The C3–O4 spin correlation in acrolein from energy bounds alone

Acrolein, C₃H₄O, is the planar all-trans zigzag CH₂–CH–CH–O, numbered 1 to 4 in that order. Its chain bonds lie in the yz plane at ±30° to +y, with the even atoms towards +z, and all its angles are 120°. It has C1–C2 = 1.34, C2–C3 = 1.48, C3–O4 = 1.22 and C–H = 1.09 Å. Ĥ is the Coulomb Hamiltonian of 4 π electrons (26 more are frozen) in 4 orbitals: π₁² π₂² of Hartree–Fock (RHF) in cc-pVDZ, and the 2 virtual π combinations closest to the STO-3G space. Its rounded integrals define a finite-basis problem, not the continuum one. Energies are in mEh, with totals counted from E(RHF) = −190.776 Eh. The Fock levels are π₁ −534 (50% on O4), π₂ −393 (43% on C1), π₃ 175 (34% on C1) and π₄ 351 (37% on C2). Percentages are uncertified weights of orbitals on atoms and, below, of vectors in excitations i → a of the RHF determinant (only the largest are listed).

ψ is the lowest of 20 ¹A′ states (in Cs), and A is the C3–O4 spin correlation, the scalar product of the π spins on the two atoms. Operators are projected on these states. Atomic orbitals are the valence STO-3G functions, projected on the active orbitals and Löwdin-orthogonalized. Enclose ⟨A⟩ in ψ from the concavity of the lowest energy of Ĥ + λA, using a sharp floor under the second level and these trial states, found anew at each λ in fixed orbitals: Ritz vectors in the Hartree–Fock determinant's Krylov spaces. Bounds are rounded outwards. Widths are taken from the printed bounds; other table entries, intermediate steps and diagnostics use unrounded values.

As exceptions, the worked example's bounds on ⟨A⟩, its δ, each λ* and ratios quoted in the text come from the printed numbers. The Ritz bound U is rounded up, and Temple's L down.

The RHF value is −0.311. A's spectrum lies between A₋ = −0.75 and A₊ = 0.25. With ψ as a trial state, the lowest ¹A′ level of Ĥ + λ(A + 0.31) obeys E₀(λ) ≤ E₀(0) + λ(⟨A⟩ + 0.31). So ⟨A⟩ is enclosed by a Ritz bound U ≥ E₀(0) and Temple's L = E − σ²/(β − E) ≤ E₀(±λ), where E and σ are a trial state's mean energy and spread. β is the second level (at λ = 0, 21% π₁ → π₃) rounded down, and is proved by an untimed Cholesky factorization after lifting the lowest state. λ is in mEh.

Krylov 4 (4 functions) has U = −54.516. At λ = 50, L = −61.7035 − 11.669²/(339 + 61.7035) ≈ −62.044, so ⟨A⟩ ≥ −0.31 + (−62.044 + 54.516)/50 ≈ −0.461. At λ = −50, L = −48.3978 − 10.172²/(297 + 48.3978) ≈ −48.698, so ⟨A⟩ ≤ −0.31 + (−54.516 + 48.698)/50 ≈ −0.426.
λ | E | σ | β | L | ⟨A⟩
−200 | −36.847 | 11.9 | 227 | −37.387 | ≤ −0.395
−100 | −43.390 | 9.98 | 274 | −43.705 | ≤ −0.418
−50 | −48.398 | 10.2 | 297 | −48.698 | ≤ −0.426
−20 | −51.938 | 10.5 | 311 | −52.245 | ≤ −0.423
−10 | −53.206 | 10.7 | 315 | −53.516 | ≤ −0.410
0 | −54.516 | 10.8 | 319 | −54.831 | –
10 | −55.870 | 11.0 | 324 | −56.189 | ≥ −0.478
20 | −57.266 | 11.2 | 328 | −57.590 | ≥ −0.464
50 | −61.704 | 11.7 | 339 | −62.044 | ≥ −0.461
100 | −69.909 | 12.5 | 353 | −70.277 | ≥ −0.468
200 | −89.148 | 13.6 | 362 | −89.560 | ≥ −0.486

Summed over excited states, the uncertified curvature −E₀″(0) is χ = 2×0.0990²/375 (21% π₁ → π₃) + 2×0.128²/414 (77% π₂ → π₃) + 2×0.181²/525 (50% π₂ → π₄) + 2×0.211²/943 (46% π₁² → π₃²) + … ≈ 0.000431. If the uncertainty δ = U − L(0) = 0.315 and χ stayed constant, ±λ would give a width of 2δ/λ + χλ, which is least, 0.033, at λ* = √(0.630/0.000431) ≈ 38. Of the actual 0.035, rounding aside, about 63% comes from curvature, 20% from the errors of L and the rest from the error of U. Upper bounds E cannot replace L: doing so at λ = ±0.5 would claim [−0.44332, −0.44310], and miss the true −0.44345.

For each trial space, trying round λ in a range set by λ*, the excitation gap and A's spread, and with the width in units of 0.132, the distance from RHF's −0.311 to the uncertified true −0.443:
trial | dimension | ms each | δ | λ* | best λ tried | lower | upper | width
RHF | 1 | <0.1 | 140 | 810 | 500, −200 | A₋ | A₊ | 7.6
Krylov 2 | 2 | <0.1 | 12 | 240 | ±200 | −0.57 | −0.34 | 1.7
Krylov 4 | 4 | 0.1 | 0.32 | 38 | ±50 | −0.461 | −0.426 | 0.27
Krylov 6 | 6 | 0.2 | 0.014 | 8.1 | ±10 | −0.4470 | −0.4399 | 0.054
Krylov 8 | 8 | 0.2 | 7.3×10⁻⁵ | 0.58 | ±0.5 | −0.44371 | −0.44319 | 0.0039

From Krylov 4 to Krylov 8, δ shrinks 4400-fold and the width 67-fold. The RHF value, −0.310948, is first excluded by Krylov 2, and Krylov 8 proves that correlation in this space lowers ⟨A⟩ by 0.13224 to 0.13277. ⟨A⟩ is negative, as Krylov 2 is the first to prove. Since separable states of two orbitals cannot go below −1/4, these two are entangled.

Varying C3–O4, with new orbitals but λ kept near its best value above, Krylov 8 gives:
C3–O4 | RHF value | β − U | δ | λ | lower | upper
1.10 Å | −0.32 | 428 | 5.7×10⁻⁵ | ±0.5 | −0.43276 | −0.43235
1.22 Å | −0.31 | 374 | 7.3×10⁻⁵ | ±0.5 | −0.44371 | −0.44319
1.30 Å | −0.3 | 338 | 0.00021 | ±1 | −0.44979 | −0.44887
1.50 Å | −0.26 | 272 | 0.0014 | ±2 | −0.4468 | −0.4438

So ⟨A⟩ is lower at 1.30 Å than at any other value shown.